Local energies of the spin-(3/2, ½) Ising bond-alternating chain with single-ion anisotropy and a field along x

Each cell n ∈ ℤ has spins aₙ and bₙ of lengths 3/2 and ½ (ħ = 1), and

H = Σₙ [−aᶻₙbᶻₙ − 0.5 bᶻₙaᶻₙ₊₁ + (aᶻₙ)² − aˣₙ − bˣₙ].

Bound the ground-state energy per cell, e, by Barta's inequality with Jastrow functions.

Bounds are rounded outwards (lower ones down, upper ones and ⟨H⟩ up), but values after ≈ are rounded to the nearest. Gaps come from the printed bounds.

No off-diagonal element in the z basis is positive. The ground state is then nonnegative, so for any ψ > 0, e is an average of the local energy Hψ/ψ per cell over configurations, and at least its minimum. For spins of length s and z component m, put ψ = φ Π √binomial(2s, s + m). A step from m to m ± 1 then contributes s ∓ m in place of a square root. A pattern lists the sites in the order a₁, b₁, a₂, … and repeats. Single and double arrows are m = ±½ and ±3/2.

For φ = 1 the local energy is −0.875 on ⇑↑, 1.375 on ⇑↓, −2.125 on ↑↑, −1.375 on ↑↓, −1.75 on ↑↑↑↓ and −1.875 on ↑↑↓↓, and a search of all patterns finds nothing lower than −2.125.

For φ = Πₙ u^((aᶻₙ)²), lowering aᶻₙ multiplies φ by u^(−2aᶻₙ + 1); lowering bᶻₙ, by 1 (with the values before the move).

pattern | local energy | at u = 7/9
⇑↑ | 0.625 − 1.5u⁻² | −1.8546
⇑↓ | 2.875 − 1.5u⁻² | 0.3954
↑↑ | −1.625 − 0.5u² | −1.9275
↑↓ | −0.875 − 0.5u² | −1.1775
⇑↑↑↑ | −0.5 − 0.75u⁻² − 0.25u² | −1.8910

Each piece of the local energy depends on at most two consecutive spins, so a configuration is a path through overlapping words, and the lowest is a cycle. The table shows a few, including the lowest from a search of them all, the pattern ↑↑, so e ≥ −1249/648 ≈ −1.9275.

For φ = Πₙ u^((aᶻₙ)²) v^(2 aᶻₙbᶻₙ) w^(2 bᶻₙaᶻₙ₊₁), lowering aᶻₙ multiplies φ by u^(−2aᶻₙ + 1) v^(−2bᶻₙ) w^(−2bᶻₙ₋₁); lowering bᶻₙ, by v^(−2aᶻₙ) w^(−2aᶻₙ₊₁).

pattern | local energy | at u = 5/7, v = 7/6, w = 9/8
⇑↑ | 1.125 − 1.5u⁻²v⁻¹w⁻¹ − 0.5v⁻³w⁻³ | −1.3361
⇑↓ | 3.375 − 1.5u⁻²vw − 0.5v³w³ | −1.61424
↑↑ | −0.125 − 1.5v⁻¹w⁻¹ − 0.5u²vw | −1.6027
↑↓ | 0.625 − 1.5vw − 0.5u²v⁻¹w⁻¹ | −1.5381
↑↑↓↓ | 0.125 − 1.5v⁻¹w − 0.5u²vw⁻¹ | −1.5860

With words of three spins, the search finds no cycle below the pattern ⇑↓, so e ≥ −1.6143.

A matrix-product state of bond dimension 16 gives e ≤ −1.52672. Each row below optimizes one factor for every product of z components of its type and of even degree. Distances count places in the order above. The factors printed above were simplified, so a row of the same type can do better. A gap is the distance to −1.52672 as a fraction of that bound's depth below the infinite-temperature energy of 1.25.

products | factors | e ≥ | gap | some lowest patterns | ⟨H⟩ in ψ | time
one site | 1 | −1.920 | 14% | ⇑↑, ↑↑ | −1.466 | 0.01 s
pairs, distance ≤ 1 | 3 | −1.602 | 2.7% | ↑↑, ↓↑, ↓↓ | −1.5189 | 0.01 s
pairs, distance ≤ 2 | 5 | −1.561 | 1.2% | ↑↑, ↓↓, ↑↑↓↓ | −1.52575 | 0.02 s
pairs, distance ≤ 3 | 7 | −1.557 | 1.1% | ↑↑, ↓↓, ⇑↓⇓↑ | −1.52585 | 0.04 s
pairs, distance ≤ 4 | 9 | −1.556 | 1.1% | ↑↑, ↓↓, ↑↑↑↑↑↓ | not computed | 0.3 s
degree ≤ 4, distance ≤ 2 | 13 | −1.5321 | 0.19% | ⇑↑, ↑↑, ↓↓ | −1.52670 | 0.1 s
degree ≤ 4, distance ≤ 3 | 25 | −1.5281 | 0.050% | ⇑↑, ⇑↓, ↑↑ | −1.52672 | 1 s

So local energies and that state give −1.5281 ≤ e ≤ −1.52672. The lower bound comes from the optimized factors of the row “degree ≤ 4, distance ≤ 3”, by a separate certificate that is not printed. For comparison, locally translation-invariant density matrices on five spins give e ≥ −1.52691 (0.2 s), a gap of 0.00019, which is 7.3 times narrower than the 0.00138 of local energies. Altogether, with those density matrices, −1.52691 ≤ e ≤ −1.52672.